Two qubits with ZZ coupling, and one mode with transverse coupling

With Pauli matrices X, Y, Z and an untruncated oscillator a, in units of a's quantum,
H = 0.25(Z₁ + Z₂) − 0.5Z₁Z₂ + a†a + 0.5(X₁ + X₂)(a + a†).
Bound the ground energy E from below, by sums of squares and by constraints on the ground state's moments.

Bounds are rounded outwards (lower ones down, upper ones up). Gaps and percentages come from the printed numbers, unless stated otherwise.

H is real and commutes with Z₁Z₂(−1)^(a†a) and the relabelling (2 → 1, 1 → 2). A Ritz state with up to 10 quanta gives E ≤ −1.34328314, which is S ≈ 0.343 below the uncoupled level at −1.000. Dropping the square A†A with A = 0.5(X₁ + X₂) + a leaves −0.5 + 0.25(Z₁ + Z₂) − 0.5(X₁X₂ + Z₁Z₂), so E ≥ −1.7072, a gap of 1.1 S.

Any other squares A†A may be dropped too, if what remains acts on the qubits alone. Letting A combine a, a† and qubit operators of the same symmetry gives −1.3930, closing 86% of that gap. Further terms in A, the best pair first, with the runners-up in brackets:
Z₁Z₂a and Z₁Z₂a†: −1.3592, 96% closed (in their place, the pair with Y₁Y₂a would reach about −1.3631 and that with X₁X₂a −1.3661).
(Z₁a + Z₂a) and (Z₁a† + Z₂a†): −1.3502, 98% closed (in their place, the pair with X₁X₂a would reach about −1.3512 and that with Y₁Y₂a −1.3512).
X₁X₂a and X₁X₂a†: −1.34343, 99.96% closed (in their place, the pair with (i(X₁Y₂a + Y₁X₂a)) would reach about −1.34343 and that with Y₁Y₂a −1.34343).

Pruned and rounded, such a certificate is H = R + Σ Qᵢⱼvᵢ†vⱼ, with Q positive semidefinite and given by its lower triangle:
v = (X₁ + X₂, i(Y₁ + Y₂), i(Y₁Z₂ + Z₁Y₂), a, a†, Z₁a + Z₂a, Z₁a† + Z₂a†, Z₁Z₂a),
Q = [0.211; −0.144, 0.194; 0.019, 0.001, 0.021; 0.33, −0.078, 0.035, 0.773; 0.035, −0.064, 0, −0.01, 0.026; −0.035, 0.05, 0.018, −0.032, −0.014, 0.034; −0.026, 0.05, −0.005, 0.018, −0.019, 0.005, 0.02; −0.035, 0.048, 0.035, −0.054, −0.01, 0.051, −0.004, 0.093].
Expanding reproduces H's terms with oscillators, here up to adjoints and relabelling:
X₁a: 0.33 + 0.035 + 0.05 + 0.05 + 0.035 = 0.5
a†a: 0.773 + 0.026 + 2·0.034 + 2·0.02 + 0.093 = 1
iY₁a: 0.035 − 0.026 + 0.078 − 0.064 − 0.018 − 0.005 = 0
X₁Z₂a: −0.035 − 0.026 + 0.048 + 0.018 − 0.005 = 0
iY₁Z₂a: 0.035 − 0.05 + 0.05 − 0.035 = 0
a²: −0.01 + 2·0.005 = 0
Z₁a²: 0.018 − 0.014 − 0.004 = 0
Z₁a†a: −2·0.032 − 2·0.019 + 2·0.051 = 0
Z₁Z₂a²: −0.01 + 2·0.005 = 0
Z₁Z₂a†a: −2·0.054 + 2·0.034 + 2·0.02 = 0
What remains is R = −0.918 − 0.002(Z₁ + Z₂) − 0.464(X₁X₂ + Y₁Y₂ + Z₁Z₂), whose lowest eigenvalue gives E ≥ −1.386. This short version closes 88% of the first gap.

Allowing every A that is linear in the oscillator is the same as minimizing ⟨H⟩ over moments of degree 2 with all ⟨A†A⟩ ≥ 0, and gives −1.34343. An eigenstate also has ⟨[H, O]⟩ = 0, which that optimum violates. For example, with shares from unrounded bounds:
[H, X₁X₂a²] = −X₁a − X₂a − 2X₁X₂a² + 0.5i(X₁Y₂a² + Y₁X₂a²) has the mean −0.0047. Imposed alone, it closes 2.4% of what is left.
[H, X₁a] = −0.5 − 0.5X₁X₂ − X₁a + 0.5iY₁a − iY₁Z₂a has the mean 2.9e-4. Imposed alone, it closes under 1% of what is left.
[H, iY₁Z₂a] = 0.5(Y₁Y₂ − Z₁Z₂) − X₁a + 0.5X₁Z₂a − iY₁Z₂a + Y₁Y₂a² + Y₁Y₂a†a − Z₁Z₂a² − Z₁Z₂a†a has the mean 3.0e-4. Imposed alone, it closes under 1% of what is left.
A ground state has ⟨O†[H, O]⟩ ≥ 0 as well, since O cannot lower its energy. One case limits the fourth moment:
O = a²: ⟨X₁a†²a + X₂a†²a + 2a†²a²⟩ ≤ 0.

In the table O runs over the products whose commutator fits the degree, and ⟨Oᵢ†[H, Oⱼ]⟩ is a positive matrix. A row keeps the bound from a subset of its constraints if that came out higher.
constraints | moments | lower bound | gap/S | time
degree 2: squares | 19 | −1.34343 | 4.3e-4 | 20 ms
and [H, O] | 19 | −1.343359 | 2.2e-4 | 20 ms
and O†[H, O] | 19 | −1.343359 | 2.2e-4 | 50 ms
degree 4: squares alone | 44 | −1.34343 | 4.3e-4 | 20 ms
and O†[H, O] for O = a² | 44 | −1.343298 | 4.3e-5 | 20 ms
and [H, O] | 44 | −1.343294 | 3.2e-5 | 20 ms
and O†[H, O] | 44 | −1.34328344* | 8.7e-7 | 70 ms
*Proved, but the solver was too inaccurate to tell whether these constraints give more.
Squares of degree 4 alone gain nothing, as their quartic terms cannot cancel. The solver's residuals are bounded with the ground state's ‖aᵏψ‖ ≤ 1, which follows from taking those powers for O. Maximizing ⟨H⟩ under the last row's constraints gives E ≤ −1.3432825 with no trial state.

With ⟨H⟩ held below the Ritz bound, the sixth row encloses these moments of the equal mixture of ground states:
moment | first row's optimum (uncertified) | proved
⟨Z₁⟩ | −0.672 | [−0.6711, −0.6709]
⟨Z₁Z₂⟩ | 0.641 | [0.6413, 0.6415]
⟨X₁a⟩ | −0.546 | [−0.5467, −0.5464]
⟨a²⟩ | 0.546 | [0.5464, 0.5467]
⟨a†a⟩ | 0.406 | [0.4059, 0.4062]